Anticommuting sets for the cluster model in a field on a graph of seven sites and eight bonds

Each site has a spin ½ with Pauli matrices X, Y, Z, and a string is a product of these. Enclose the lowest eigenvalue E₀ of
  (a) H = −2X₁Z₂Z₃ − 2Z₁X₂Z₄ − 3Z₁X₃Z₄Z₅ − 3Z₂Z₃X₄Z₅ − 3Z₃Z₄X₅Z₆ − 2Z₅X₆Z₇ − Z₆X₇ − 3X₁ − 3X₂ − 2X₃ − 2X₄ − X₅ − X₆ − 2X₇
  (b) H = −X₁Z₂Z₃ − Z₁X₂Z₄ − 2Z₁X₃Z₄Z₅ − 2Z₂Z₃X₄Z₅ − 2Z₃Z₄X₅Z₆ − 2Z₅X₆Z₇ − 2Z₆X₇ − X₁ − X₂ − X₃ − X₄ − 2X₅ − X₆ − X₇

Bounds are rounded outwards (lower ones down, upper ones up). Percentages come from the rounded numbers as printed.

(a) Giving each term its own lowest eigenvalue, E₀ ≥ −30. These terms anticommute:
  X₁Z₂Z₃ with X₂, X₃
  Z₁X₂Z₄ with X₁, X₄
  Z₁X₃Z₄Z₅ with X₁, X₄, X₅
  Z₂Z₃X₄Z₅ with X₂, X₃, X₅
  Z₃Z₄X₅Z₆ with X₃, X₄, X₆
  Z₅X₆Z₇ with X₅, X₇
  Z₆X₇ with X₆
A sum Σ aP of mutually anticommuting strings squares to Σ a², so it is at least −√(Σ a²). Splitting the terms into such groups,
  −3X₁ − 3Z₁X₃Z₄Z₅ ≥ −√(9 + 9) = −3√2
  −3X₂ − 3Z₂Z₃X₄Z₅ ≥ −√(9 + 9) = −3√2
  −2X₃ − 2X₁Z₂Z₃ ≥ −√(4 + 4) = −2√2
  −2X₄ − 3Z₃Z₄X₅Z₆ ≥ −√(4 + 9) = −√13
  −X₆ − Z₆X₇ ≥ −√(1 + 1) = −√2
  −2X₇ − 2Z₅X₆Z₇ ≥ −√(4 + 4) = −2√2
  −2Z₁X₂Z₄ − X₅ ≥ −3 (term by term)
and E₀ ≥ −3 − 11√2 − √13 ≥ −22.1620.

Putting a = ⟨P⟩ gives Σ⟨P⟩² ≤ 1 on any such set. These inequalities can be added with weights, even where the sets overlap. The weighted sets
  3 × {X₁Z₂Z₃, X₂}
  1 × {X₁Z₂Z₃, X₃}
  4 × {Z₁X₂Z₄, X₁}
  4 × {Z₂Z₃X₄Z₅, X₂}
  2 × {Z₂Z₃X₄Z₅, X₅}
  3 × {Z₁X₃Z₄Z₅, X₁}
  3 × {Z₁X₃Z₄Z₅, X₄}
  4 × {Z₃Z₄X₅Z₆, X₃}
  2 × {Z₃Z₄X₅Z₆, X₄}
  2 × {Z₆X₇, X₆}
  4 × {Z₅X₆Z₇, X₇}
add up to 4⟨X₁Z₂Z₃⟩² + 4⟨Z₁X₂Z₄⟩² + 6⟨Z₁X₃Z₄Z₅⟩² + 6⟨Z₂Z₃X₄Z₅⟩² + 6⟨Z₃Z₄X₅Z₆⟩² + 4⟨Z₅X₆Z₇⟩² + 2⟨Z₆X₇⟩² + 7⟨X₁⟩² + 7⟨X₂⟩² + 5⟨X₃⟩² + 5⟨X₄⟩² + 2⟨X₅⟩² + 2⟨X₆⟩² + 4⟨X₇⟩² ≤ 32. By Cauchy–Schwarz, with each squared coupling divided by its coefficient in that sum,
  ⟨H⟩² ≤ 32·(4/4 + 4/4 + 9/6 + 9/6 + 9/6 + 4/4 + 1/2 + 9/7 + 9/7 + 4/5 + 4/5 + 1/2 + 1/2 + 4/4) = 15872/35,
so E₀ ≥ −21.2953.

For an upper bound, start from the state with X₁Z₂Z₃ = Z₁X₂Z₄ = Z₂Z₃X₄Z₅ = Z₁X₃Z₄Z₅ = Z₃Z₄X₅Z₆ = Z₆X₇ = Z₅X₆Z₇ = 1. With c = cos θ and s = sin θ, U = exp(iθG/2) has U†PU = cP + i·sPG if P anticommutes with G. Apply U in turn for
  G = Z₅X₆Y₇, c₁ = 21/29, s₁ = −20/29
  G = X₁Y₂Z₃, c₂ = 15/17, s₂ = −8/17
  G = Y₁X₂Z₄, c₃ = 15/17, s₃ = −8/17
  G = Z₃Y₄X₅Z₆, c₄ = 24/25, s₄ = −7/25
Only products of the fixed strings have nonzero means in the starting state, so ⟨X₁Z₂Z₃⟩ = ⟨Z₂Z₃X₄Z₅⟩ = c₂ = 15/17, ⟨Z₁X₂Z₄⟩ = ⟨Z₁X₃Z₄Z₅⟩ = c₃c₄ = 72/85, ⟨Z₃Z₄X₅Z₆⟩ = c₄ = 24/25, ⟨Z₅X₆Z₇⟩ = c₁ = 21/29, ⟨Z₆X₇⟩ = 1, ⟨X₁⟩ = −s₃ = 8/17, ⟨X₂⟩ = −s₂ = 8/17, ⟨X₃⟩ = −s₂s₃s₄ = 448/7225, ⟨X₄⟩ = −s₄ = 7/25, ⟨X₅⟩ = ⟨X₆⟩ = 0, ⟨X₇⟩ = −s₁ = 20/29. This gives ⟨H⟩ = −2·(15/17) − 2·(72/85) − 3·(72/85) − 3·(15/17) − 3·(24/25) − 2·(21/29) − 1 − 3·(8/17) − 3·(8/17) − 2·(448/7225) − 2·(7/25) − 2·(20/29) ≤ −18.8621.

Hence −21.2953 ≤ E₀ ≤ −18.8621, a gap of 13% of the trial energy's depth below the spectrum's mean (at 0). Numerically (uncertified) E₀ ≈ −19.8029, so the lower bound has 61% of the slack. In the numerical ground state the sets have Σ⟨P⟩² ≈ 0.98, 0.81, 0.98, 0.96, 0.60, 0.96, 0.80, 0.78, 0.78, 0.91, 0.99. Equality in the bound would need, among other things, ⟨X₅⟩ ≈ 0.75, ⟨X₆⟩ ≈ 0.75 and ⟨X₃⟩ ≈ 0.60, where that state has 0.23, 0.43 and 0.50.

(b) Term by term, E₀ ≥ −20. Grouping the terms,
  −X₁ − Z₁X₂Z₄ ≥ −√(1 + 1) = −√2
  −X₂ − X₁Z₂Z₃ ≥ −√(1 + 1) = −√2
  −X₃ − 2Z₂Z₃X₄Z₅ ≥ −√(1 + 4) = −√5
  −X₄ − 2Z₃Z₄X₅Z₆ ≥ −√(1 + 4) = −√5
  −2X₅ − 2Z₁X₃Z₄Z₅ ≥ −√(4 + 4) = −2√2
  −X₆ − 2Z₆X₇ ≥ −√(1 + 4) = −√5
  −X₇ − 2Z₅X₆Z₇ ≥ −√(1 + 4) = −√5
and E₀ ≥ −4√2 − 4√5 ≥ −14.6012.

The weighted sets
  2 × {X₁Z₂Z₃, X₂}
  2 × {Z₁X₂Z₄, X₁}
  1 × {Z₂Z₃X₄Z₅, X₂}
  3 × {Z₂Z₃X₄Z₅, X₅}
  1 × {Z₁X₃Z₄Z₅, X₁}
  2 × {Z₁X₃Z₄Z₅, X₄}
  1 × {Z₁X₃Z₄Z₅, X₅}
  3 × {Z₃Z₄X₅Z₆, X₃}
  1 × {Z₃Z₄X₅Z₆, X₄}
  4 × {Z₆X₇, X₆}
  1 × {Z₅X₆Z₇, X₅}
  3 × {Z₅X₆Z₇, X₇}
add up to 2⟨X₁Z₂Z₃⟩² + 2⟨Z₁X₂Z₄⟩² + 4⟨Z₁X₃Z₄Z₅⟩² + 4⟨Z₂Z₃X₄Z₅⟩² + 4⟨Z₃Z₄X₅Z₆⟩² + 4⟨Z₅X₆Z₇⟩² + 4⟨Z₆X₇⟩² + 3⟨X₁⟩² + 3⟨X₂⟩² + 3⟨X₃⟩² + 3⟨X₄⟩² + 5⟨X₅⟩² + 4⟨X₆⟩² + 3⟨X₇⟩² ≤ 24. By Cauchy–Schwarz,
  ⟨H⟩² ≤ 24·(1/2 + 1/2 + 4/4 + 4/4 + 4/4 + 4/4 + 4/4 + 1/3 + 1/3 + 1/3 + 1/3 + 4/5 + 1/4 + 1/3) = 1046/5,
so E₀ ≥ −14.4638.

For an upper bound, start from the state with X₁Z₂Z₃ = Z₁X₂Z₄ = Z₂Z₃X₄Z₅ = Z₁X₃Z₄Z₅ = Z₃Z₄X₅Z₆ = Z₆X₇ = Z₅X₆Z₇ = 1. Apply U in turn for
  G = Y₅X₆Z₇, c₁ = 24/25, s₁ = −7/25
  G = Z₅X₆Y₇, c₂ = 12/13, s₂ = −5/13
  G = Y₁X₂Z₄, c₃ = 24/25, s₃ = −7/25
  G = X₁Y₂Z₃, c₄ = 24/25, s₄ = −7/25
Then ⟨X₁Z₂Z₃⟩ = c₄ = 24/25, ⟨Z₁X₂Z₄⟩ = c₃ = 24/25, ⟨Z₁X₃Z₄Z₅⟩ = c₁c₃ = 576/625, ⟨Z₂Z₃X₄Z₅⟩ = c₁c₄ = 576/625, ⟨Z₃Z₄X₅Z₆⟩ = ⟨Z₆X₇⟩ = 1, ⟨Z₅X₆Z₇⟩ = c₁c₂ = 288/325, ⟨X₁⟩ = −s₃ = 7/25, ⟨X₂⟩ = −s₄ = 7/25, ⟨X₃⟩ = ⟨X₄⟩ = ⟨X₆⟩ = 0, ⟨X₅⟩ = −s₁c₂ = 84/325, ⟨X₇⟩ = −c₁s₂ = 24/65. This gives ⟨H⟩ = −24/25 − 24/25 − 2·(576/625) − 2·(576/625) − 2 − 2·(288/325) − 2 − 7/25 − 7/25 − 2·(84/325) − 24/65 ≤ −12.8248.

Hence −14.4638 ≤ E₀ ≤ −12.8248, a gap of 13% of the trial energy's depth below the spectrum's mean (at 0). Numerically E₀ ≈ −13.3690, so the lower bound has 67% of the slack. In the ground state the sets have Σ⟨P⟩² ≈ 0.96, 0.96, 0.86, 0.83, 0.86, 0.78, 0.83, 0.86, 0.86, 0.99, 0.81, 0.91. Equality in the bound would need, among other things, ⟨X₅⟩ ≈ 0.66, ⟨X₃⟩ ≈ 0.55 and ⟨X₄⟩ ≈ 0.55, where that state has 0.39, 0.31 and 0.31.